Low levels of a harmonic trap with a Gaussian dimple in six dimensions, bounded by tangent power laws

In the continuum in six dimensions, H = −½∇² + V(r) (ħ = 1, unit mass), with V(r) = r²/2 − 20e^(−0.5r²). A level (n,ℓ) has n radial nodes and angular momentum ℓ. Bound (0,0), (0,1), (1,0), (1,1), (2,0), (1,2), (0,4), (1,3) and (3,0), with errors relative to each level's kinetic energy.

Bounds are rounded outwards (lower ones down, upper ones up). Errors and gaps come from the printed numbers.

Here V′ = r + 20r e^(−0.5r²) is positive, and V″ = 1 + (20 − 20r²)e^(−0.5r²). If V is a convex function of h(r), each tangent c + a h lies below V and bounds every level from below, by min–max. Concavity gives upper bounds. Any contact radius t is valid. The tables round the best t, and give the tangent's a and c, the level in the potential a h, and the bound that results. Errors are measured from the middle of the node count's intervals, in the last table.

For h = r², rV″ − V′ = −20r³e^(−0.5r²) is negative, so V is concave in h. Then a = 0.5 + 10e^(−0.5t²) and c = −10(2 + t²)e^(−0.5t²). The oscillator gives E ≤ c + M√(0.5a), with M = 4n + 2ℓ + 6. This is best where t³V′ = t⁴ + 20t⁴e^(−0.5t²) equals 0.25M².
level | M | t | a | c | level of a h | upper | error
(0,0) | 6 | 0.89 | 7.2297 | −18.790 | 11.408 | −7.38 | 6.8%
(0,1) | 8 | 1.07 | 6.1414 | −17.742 | 14.019 | −3.72 | 7.5%
(1,0) | 10 | 1.25 | 5.0783 | −16.310 | 15.935 | −0.37 | 20%
(1,1) | 12 | 1.46 | 3.9445 | −14.231 | 16.852 | 2.63 | 24%
(2,0) | 14 | 1.73 | 2.7392 | −11.180 | 16.384 | 5.21 | 41%
(1,2) | 14 | 1.73 | 2.7392 | −11.180 | 16.384 | 5.21 | 29%
(0,4) | 14 | 1.73 | 2.7392 | −11.180 | 16.384 | 5.21 | 11%
(1,3) | 16 | 2.2 | 1.3892 | −6.082 | 13.335 | 7.26 | 31%
(3,0) | 18 | 2.7 | 0.76121 | −2.427 | 11.105 | 8.68 | 53%

For h = −1/r^(3/2), rV″ + 5V′/2 = 3.5r + (70r − 20r³)e^(−0.5r²) is positive, so V is convex in h. Then a = 2t^(7/2) (1 + 20e^(−0.5t²))/3 and c = 7t²/6 + (40t²/3 − 20)e^(−0.5t²). By scaling, E ≥ c + 0.5ε(2a)⁴, where ε is a node-count bound for −∇² − 1/r^(3/2).
level | ε | t | a | c | level of a h | lower | error
(0,0) | −0.00062845 | 0.77 | 4.238 | −8.300 | −1.622 | −9.93 | 41%
(0,1) | −0.000074616 | 0.95 | 7.6528 | −4.021 | −2.047 | −6.07 | 29%
(1,0) | −0.00014243 | 0.89 | 6.411 | −5.428 | −1.925 | −7.36 | 85%
(1,1) | −0.00002495 | 1.07 | 10.376 | −1.335 | −2.314 | −3.65 | 67%
(2,0) | −0.000045079 | 1 | 8.754 | −2.877 | −2.118 | −5.00 | 120%
(1,2) | −0.0000065197 | 1.26 | 15.033 | 2.380 | −2.664 | −0.29 | 52%
(0,4) | −0.0000016062 | 1.55 | 21.686 | 6.423 | −2.842 | 3.58 | 11%
(1,3) | −0.0000021846 | 1.47 | 19.998 | 5.512 | −2.795 | 2.71 | 39%
(3,0) | −0.000017487 | 1.12 | 11.5792 | −0.2855 | −2.5149 | −2.81 | 141%

A validated node count gives the true levels. They are shown with the gap between the best bounds above, the uncertified kinetic energy and mean radius, and the local power 1 + rV″/V′ there:
level | E between | envelope gap | ⟨T⟩ | ⟨r⟩ | power
(0,0) | −7.744 and −7.743 | 48% | 5.35 | 0.878 | 1.28
(0,1) | −4.207 and −4.206 | 36% | 6.53 | 1.07 | 0.95
(1,0) | −1.701 and −1.700 | 105% | 6.67 | 1.27 | 0.55
(1,1) | 0.956 and 0.957 | 91% | 6.90 | 1.51 | 0.03
(2,0) | 2.619 and 2.620 | 161% | 6.34 | 1.79 | −0.57
(1,2) | 3.264 and 3.265 | 81% | 6.79 | 1.79 | −0.57
(0,4) | 4.391 and 4.392 | 21% | 7.62 | 1.77 | −0.53
(1,3) | 5.231 and 5.232 | 70% | 6.51 | 2.11 | −1.04
(3,0) | 5.566 and 5.567 | 194% | 5.92 | 2.35 | −1.08

Of the eight steps between these levels in order of energy, the envelopes prove (0,0) < (0,1).